Young-diagram inequalities for an SU(5) strip with three sites and one pentagon per cell

For each n ∈ ℤ, the sites aₙ, bₙ and cₙ have five states (colours), P swaps two sites, and

H = Σₙ [P(aₙ, cₙ) + P(bₙ, aₙ₊₁) + P(aₙ, aₙ₊₁) + P(cₙ, bₙ₊₁)].

Bound the ground-state energy per cell, e, in exact rationals.

Bounds are rounded outwards (lower ones down, upper ones up), but values after ≈ are rounded to the nearest. The gap and percentages come from the printed bounds.

Averaged over n, let x = ⟨P(aₙ, cₙ) + P(bₙ, aₙ₊₁)⟩/2, y = ⟨P(aₙ, aₙ₊₁)⟩ and z = ⟨P(cₙ, bₙ₊₁)⟩, so that e = 2x + y + z. A block here is two groups of sites, with one coupling inside each and one between them. The sum P(A) of all swaps in a group equals Σ(column − row) over the boxes of its Young diagram, which has at most five rows and is written by row lengths. The swaps across are P(A; B) = P(A ∪ B) − P(A) − P(B), and α⊗β → γ gives the diagrams of A, B and A ∪ B. A block's lowest level, averaged over its images under the lattice's symmetries, is a linear inequality on the means, and a linear program combines these.

Single bonds give x ≥ −1, y ≥ −1 and z ≥ −1, so e ≥ −2 − 1 − 1 = −4. Such blocks of three, four, five or six gain nothing in x, y and z alone.

Bring in the uncoupled p = ⟨P(aₙ, bₙ) + P(cₙ, aₙ₊₁)⟩/2, which must cancel in the end:
- 2P(a₁, b₁; a₂) − P(a₁, b₁) is least for [11]⊗[1] → [111], at 2(−3 + 1) − (−1) = −3, tied with [2]⊗[1] → [21], so 2x + 2y − p ≥ −3.
- P(a₁, b₁, c₁, c₂, a₃; a₂) is least for [2111]⊗[1] → [21111], at −9 + 5 = −4, so 2x + 2y + p ≥ −4.
Then e = x + (1/4)(2x + 2y − p) + (1/4)(2x + 2y + p) + z ≥ −1 − 3/4 − 1 − 1 = −15/4 = −3.75. An optimal point is x = −1, y = −3/4, z = −1, p = −1/2.

Bring in the uncoupled q = ⟨P(aₙ, bₙ₊₁) + P(cₙ, aₙ₊₂)⟩/2, which must cancel in the end:
- P(b₁, c₁, c₂, a₃, b₃; a₂) is least for [2111]⊗[1] → [21111], at −9 + 5 = −4, so 2x + y + p + q ≥ −4.
- 2P(a₁, b₂; c₁) − P(a₁, b₂) is least for [11]⊗[1] → [111], at 2(−3 + 1) − (−1) = −3, tied with [2]⊗[1] → [21], so 2x + 2z − q ≥ −3.
Then e = (1/3)(2x + 2y − p) + (1/3)(2x + y + p + q) + (1/3)(2x + 2z − q) + (1/3)z ≥ −1 − 4/3 − 1 − 1/3 = −11/3 ≈ −3.6667. An optimal point is x = −11/12, y = −5/6, z = −1, p = −1/2, q = −5/6.

All two-group blocks of up to six among seven consecutive sites (ordered a₁, b₁, c₁, a₂, …), with 12 unknowns, give e ≥ −18/5 = −3.6 from 7 inequalities, a separate certificate that is not printed. The uncoupled p and q were picked with hindsight, by trying subsets of the means in this program's certificate.

From above, take products of antisymmetrized blocks. A swap is −1 inside one, and between blocks its mean is the chance of equal colours. Periods of 1, 2, 3 and 4 cells were searched.
- Single sites, repeated every two cells: give colour 1 to a₁, b₁, colour 2 to c₁, a₂ and colour 3 to b₂, c₂. Then x = 0, y = 0 and z = 0, so e ≤ 0.
- Pairs, repeated every four cells: antisymmetrize a₁a₂ in colours {1, 2}, c₁b₂ in colours {3, 4}, c₂b₃ in colours {3, 4}, a₃a₄ in colours {1, 5}, c₃b₄ in colours {3, 4} and c₄b₅ in colours {3, 4}. Then x = 0, y = (−2×1 + 2×1/4)/4 = −3/8 and z = −1, so e ≤ −11/8 = −1.375.
- Up to five sites, repeated every four cells: antisymmetrize a₁c₁a₂b₂a₃ in a singlet, c₂b₃a₄c₄b₅ in a singlet and c₃b₄ in colours {1, 2}. Then x = (−4×1 + 4×1/5)/8 = −2/5, y = (−2×1 + 2×1/5)/4 = −2/5 and z = −1, so e ≤ −11/5 = −2.2.

Numerically, weighted clusters of 7 sites certify e ≥ −3.368 (0.1 s for the best cluster tried), and a matrix-product state of bond dimension 32 certifies e ≤ −2.499 (18 s). The gap between the rational bounds −18/5 (from all two-group blocks) and −11/5 is 1.40, about 42% of the best upper bound's depth below the infinite-temperature energy of 0.8.

The matrix-product state has x = −0.611, y = −0.407, z = −0.871, p = 0.078 and q = −0.245 (uncertified).